Borromean windows of AABC and its parts, in hollow wells

Particles move in the three-dimensional continuum at zero total momentum, with H = Σkᵢpᵢ² + gΣxᵢⱼ v(rᵢⱼ), p = −i∇ and v(r) = −r exp(−r). Here k = ħ²/2m is 1/3 for A, 1/2 for B and 1 for C, and x is 0.8 for AA, 1 for AB, 1.4 for AC and 1.4 for BC. Like particles are bosons. For AAB, AAC, ABC and AABC, numbered as written, bound the critical g above which H has negative spectrum. Which can be bound while none of their parts is?

Bounds are rounded outwards (lower ones down, upper ones up), which can only narrow a proved window. The table's ratios come from the printed bounds, and are also rounded outwards.

Counting nodes at zero energy shows that p² + gv first binds at g₀ ∈ [0.67668, 0.67669]. So a pair binds at g₀(kᵢ + kⱼ)/x, which is in [0.5639, 0.5640] for AA, [0.5639, 0.5640] for AB, [0.6444, 0.6445] for AC and [0.7250, 0.7251] for BC.
If the kinetic energy T is at least Σaᵢⱼpᵢⱼ², with each pᵢⱼ conjugate to rᵢⱼ, then H ≥ 0 for g ≤ g₀ min(a/x). The naive shares (kᵢ + kⱼ)/(number of bodies − 1) drop each pair's overall motion, and Hall and Post's (kᵢ + kⱼ)(mᵢ + mⱼ)/Σm do not. Better still, take a simplex with squared edges Dᵢⱼ, put (Dⱼₗ − Dᵢₗ)/2Dᵢⱼ of each spectator's pₗ into pᵢⱼ, match T whenever pᵢ = −pⱼ and the rest vanish, and tune D until a is nearly proportional to x. Shares and their equations are exact rationals, used unrounded, and decimals of a/x are rounded down. In the other direction, a trial state has negative energy above g = ⟨T⟩/⟨−Σxv⟩.

AAB. For AA and AB, the naive a/x = (5/12, 5/12) gives 0.2819, and Hall and Post's (5/8, 25/48) gives 0.3524. Edges D₁₂ = 17 and D₁₃ = 19 give p₁₂ = (p₁ − p₂)/2 and p₁₃ = (p₁ − p₃)/2 + (1/19)p₂. Matching needs
a₁₂ + 0.4003 a₁₃ ≈ 0.6667
(1/4) a₁₂ + 1.3054 a₁₃ ≈ 0.8333
so T ≈ 0.4453 p₁₂² + 0.5531 (p₁₃² + p₂₃²). Now a/x ≥ (0.5565, 0.5530), and nothing binds up to 0.3742. A Gaussian with ⟨r²⟩ ≈ (30.4, 33.4) has ⟨T⟩ ≤ 0.1075 and ⟨Σxv⟩ ≤ −0.1944, so its energy is negative from g = 0.5530.

AAC. For AA and AC, the naive a/x = (5/12, 10/21) gives 0.2819, and Hall and Post's (5/7, 0.5442) gives 0.3682. Edges D₁₂ = 2 and D₁₃ = 3 give p₁₂ = (p₁ − p₂)/2 and p₁₃ = (p₁ − p₃)/2 + (1/6)p₂. Matching needs
a₁₂ + (2/9) a₁₃ = 2/3
(1/4) a₁₂ + (13/9) a₁₃ = 4/3
so T = (12/25) p₁₂² + (21/25) (p₁₃² + p₂₃²). Now a/x ≥ (3/5, 3/5), and nothing binds up to 0.4060. A Gaussian with ⟨r²⟩ ≈ (25.7, 35.8) has ⟨T⟩ ≤ 0.1479 and ⟨Σxv⟩ ≤ −0.2461, so its energy is negative from g = 0.6010.

ABC. For AB, AC and BC, the naive a/x = (5/12, 10/21, 15/28) gives 0.2819, and Hall and Post's (25/36, 0.6349, 15/28) gives 0.3625. Edges D₁₂ = 21, D₁₃ = 29 and D₂₃ = 32 give p₁₂ = (p₁ − p₂)/2 + (1/14)p₃, p₁₃ = (p₁ − p₃)/2 + (11/58)p₂ and p₂₃ = (p₂ − p₃)/2 + (1/8)p₁. Matching needs
a₁₂ + 0.0963 a₁₃ + (9/64) a₂₃ ≈ 0.8333
(9/49) a₁₂ + a₁₃ + (25/64) a₂₃ ≈ 1.333
(16/49) a₁₂ + 0.4756 a₁₃ + a₂₃ ≈ 1.5
so T ≈ 0.6254 p₁₂² + 0.8748 p₁₃² + 0.8797 p₂₃². Now a/x ≥ (0.6253, 0.6248, 0.6283), and nothing binds up to 0.4227. A Gaussian with ⟨r²⟩ ≈ (26.6, 34.2, 37.9) has ⟨T⟩ ≤ 0.1629 and ⟨Σxv⟩ ≤ −0.2599, so its energy is negative from g = 0.6268.

AABC. For AA, AB, AC and BC, the naive a/x = (5/18, 5/18, 0.3174, 5/14) gives 0.1879, and Hall and Post's (5/9, 0.4629, 0.4232, 5/14) gives 0.2416. Edges D₁₂ = 55, D₁₃ = 62, D₁₄ = 85 and D₃₄ = 93 give p₁₂ = (p₁ − p₂)/2, p₁₃ = (p₁ − p₃)/2 + (7/124)p₂ + (2/31)p₄, p₁₄ = (p₁ − p₄)/2 + (3/17)p₂ + (31/170)p₃ and p₃₄ = (p₃ − p₄)/2 + (23/186)(p₁ + p₂). Matching needs
a₁₂ + 0.3935 a₁₃ + 0.2093 a₁₄ ≈ 0.6667
(1/4) a₁₂ + 1.3096 a₁₃ + 0.1009 a₁₄ + 0.1416 a₃₄ ≈ 0.8333
(1/4) a₁₂ + 0.1897 a₁₃ + 1.4576 a₁₄ + 0.3889 a₃₄ ≈ 1.333
0.6374 a₁₃ + 0.9312 a₁₄ + a₃₄ ≈ 1.5
so T ≈ 0.3577 p₁₂² + 0.4518 (p₁₃² + p₂₃²) + 0.6270 (p₁₄² + p₂₄²) + 0.6282 p₃₄². Now a/x ≥ (0.4470, 0.4517, 0.4478, 0.4487), and nothing binds up to 0.3024. A Gaussian with ⟨r²⟩ ≈ (25.7, 28.7, 36.6, 40.1) has ⟨T⟩ ≤ 0.2146 and ⟨Σxv⟩ ≤ −0.4770, so its energy is negative from g = 0.4499.

Sums of correlated Gaussians (their number and time in brackets) give upper bounds. The last column is the critical g relative to the g at which one of the cluster's pairs first binds, so it is at most 1.
cluster | critical g ≥ | ≤, small basis | ≤, large basis | ratio
AAB | 0.3742 | 0.4503 (8, 0.2 s) | 0.4478 (32, 1.4 s) | [0.663, 0.795]
AAC | 0.4060 | 0.4879 (8, 0.2 s) | 0.4849 (32, 1.7 s) | [0.719, 0.860]
ABC | 0.4227 | 0.5121 (8, 0.1 s) | 0.5050 (32, 0.6 s) | [0.749, 0.896]
AABC | 0.3024 | 0.3884 (10, 0.3 s) | 0.3852 (48, 7.2 s) | [0.536, 0.684]
AAB is bound with no bound part for 0.4478 < g ≤ 0.5639. AAC is bound with no bound part for 0.4849 < g ≤ 0.5639. ABC is bound with no bound part for 0.5050 < g ≤ 0.5639. AABC has negative spectrum before any pair does, but AAB is only excluded up to 0.3742, so which of them binds first is undecided.